Bounds on the magnetization curve of the mixed-spin (1, 1/2) Heisenberg antiferromagnet on a 1/3-depleted triangular lattice, J = (1, 1, 1, 1)

Spins 1 (A sites) and 1/2 (B and C sites) sit on an infinite triangular lattice with 1/3 of its sites removed. Its 2D cell has eight sites (A1, A2, B1, B2, C1 to C4), and C3(1,0) is C3 shifted by (1,0) cells. Each cell's 14 bonds form four symmetry classes:
class 1, J₁ = 1: C1–C3(1,0), C2–C4 (making dimers)
class 2, J₂ = 1: A1–C1, A1–C3, A2–C2, A2–C4(1,0) (making three-site paths)
class 3, J₃ = 1: B1–C2, B1–C3, B2–C1, B2–C4(1,−1) (making three-site paths)
class 4, J₄ = 1: A1–B1, A1–B2, A2–B1, A2–B2(0,1) (making chains)
H = Σ J Sᵢ·Sⱼ − h Σ Sᶻᵢ counts each bond once, with ħ = 1. Bound the ground-state energy per site e at every h ≥ 0, and the field h* at which all spins become polarized.

Decimal bounds and ranges are rounded outwards (lower ends down, upper ends up). Gaps and the trial energy's size come from the rounded bounds.

Let c₁, c₂, c₃, c₄ be the mean of ⟨S·S⟩ over each class, and m that of ⟨Sᶻ⟩, which by site letter is m = (1/4)m(A) + (1/4)m(B) + (1/2)m(C). Then e = (1/4)c₁ + (1/2)c₂ + (1/2)c₃ + (1/2)c₄ − hm. A piece with total spin T has Tᶻ ≤ T, so any rising line under its levels, plotted against T, is an operator inequality in Tᶻ. Averaged over the piece's symmetry copies, it holds for these means in any state. S₁, S₂, … are a piece's spins as listed, and a sum of spins shares its letter with its quantum number.

The bond C1–C3(1,0) has levels −3/4, 1/4 at T = 0, 1, so c₁ ≥ max[−3/4, 2m(C) − 3/4].
The bond C1–A1 has levels −1, 1/2 at T = 1/2, 3/2, so c₂ ≥ max[−1, (3/2)m(A) + (3/2)m(C) − 7/4].
The bond B1–C2 likewise gives c₃ ≥ max[−3/4, m(B) + m(C) − 3/4].
The bond B1–A1 likewise gives c₄ ≥ max[−1, (3/2)m(A) + (3/2)m(B) − 7/4].
(a) On the triangle {B1, C3, A1}, T = S₁+S₂+S₃ gives S₁·S₂ + S₁·S₃ + S₂·S₃ = (1/2)T(T+1) − 7/4. Its lowest level for each T is −7/4, −3/4, 5/4 at T = 0, 1, 2, and Tᶻ averages to m(A) + m(B) + m(C). So
  c₂ + c₃ + c₄ ≥ max[−7/4, m(A) + m(B) + m(C) − 7/4, 2m(A) + 2m(B) + 2m(C) − 11/4].
(b) On the bow tie {A1, B1, C3, B2, C1}, K = S₂+S₃, L = S₄+S₅, M = K+L and T = S₁+M give S₁·M + S₄·S₅ + S₂·S₃ = (1/2)T(T+1) − (1/2)M(M+1) + (1/2)L(L+1) + (1/2)K(K+1) − 5/2. Its lowest level for each T is −5/2, −5/2, −1/2, 5/2 at T = 0, 1, 2, 3, and Tᶻ averages to m(A) + 2m(B) + 2m(C). So
  2c₂ + 2c₃ + 2c₄ ≥ max[−5/2, 2m(A) + 4m(B) + 4m(C) − 9/2, 3m(A) + 6m(B) + 6m(C) − 13/2].

Minimizing e under these, with c₁ ≤ 1/4, c₂ ≤ 1/2, c₃ ≤ 1/4, c₄ ≤ 1/2, |m(A)| ≤ 1, |m(B)| ≤ 1/2 and |m(C)| ≤ 1/2, gives a broken line:
h | optimal c₁, c₂, c₃, c₄ | optimal m(A), m(B), m(C) | e ≥
0 to 2 | −3/4, 1/2, −3/4, −1 | 1/2, 0, 0 | −13/16 − (1/8)h
2 to 4 | 1/4, 1/2, −1/4, −1 | 1/2, 0, 1/2 | −5/16 − (3/8)h
above 4 | 1/4, 1/2, 1/4, 1/2 | 1, 1/2, 1/2 | 11/16 − (5/8)h
As e is concave in h, and its slope is at least −5/8, only the corners need proof, each by a positive combination of the inequalities:
  h = 0: e = (1/4)c₁ + (1/2)(c₂ + c₃ + c₄) ≥ −3/16 − 5/8 = −13/16
  h = 2: e = (1/4)(c₁ − 2m(C)) + (1/2)(c₂ + c₃ + c₄ − m(A) − m(B) − m(C)) ≥ −3/16 − 7/8 = −17/16
  h = 4: e = (1/2)(−m(C)) + (1/4)(c₁ − 2m(C)) + (1/2)(c₂ + c₃ + c₄ − 2m(A) − 2m(B) − 2m(C)) ≥ −1/4 − 3/16 − 11/8 = −29/16

Trial states give upper bounds. In the cone state the spins have azimuth 0° at A1, 0° at A2, 180° at B1, 180° at B2, 180° at C1, 180° at C2, 180° at C3, 0° at C4, advancing by 180° and 0° per cell along the axes, and one polar angle θ. So e ≤ −(7/16) sin²θ + (11/16) cos²θ − (5/8)h cos θ, which is least at cos θ = (5/18)h, up to 1.
State 1 has B1 and B2 down and the rest up: c₁ = 1/4, c₂ = 1/2, c₃ = −1/4, c₄ = −1/2 and m = 3/8, so e ≤ −1/16 − (3/8)h.
State 2 has all spins up: c₁ = 1/4, c₂ = 1/2, c₃ = 1/4, c₄ = 1/2 and m = 5/8, so e ≤ 11/16 − (5/8)h.

The pieces are added one at a time below. Gaps are relative to 0.437, the size of the trial energy at h = 0. The last column is what the inequalities allow once e is at most the trial energy, before that is rounded.
h | e ≥ from bonds | with (a) | with (b) | e ≤ | gap | m over its saturated value
0 | −1.563 | −1.063 | −0.813 | −0.437 (cone) | 86% | ≤ 0.50
1 | −1.688 | −1.063 | −0.938 | −0.524 (cone) | 95% | ≤ 0.69
2 | −1.813 | −1.063 | −1.063 | −0.812 (state 1) | 57% | ≤ 0.80
3 | −1.938 | −1.438 | −1.438 | −1.218 (cone) | 50% | 0.25 to 0.95

Above h = 4 the lower bound equals the polarized state's energy, so h* ≤ 4. The cone is lower than that state up to h = 18/5. Small tilts εu, with u = −1, −1, 2, 2, 0, 0, 0, 0 on A1, A2, B1, B2, C1, C2, C3, C4, do better. As Σ(uᵢ − uⱼ)² is 0, 4, 16 and 36 by class, they change a cell's energy by ε²/2 times hΣSᵢuᵢ² − ΣJSᵢSⱼ(uᵢ − uⱼ)² = 6h − 24, which is negative for h < 4. So h* = 4 exactly.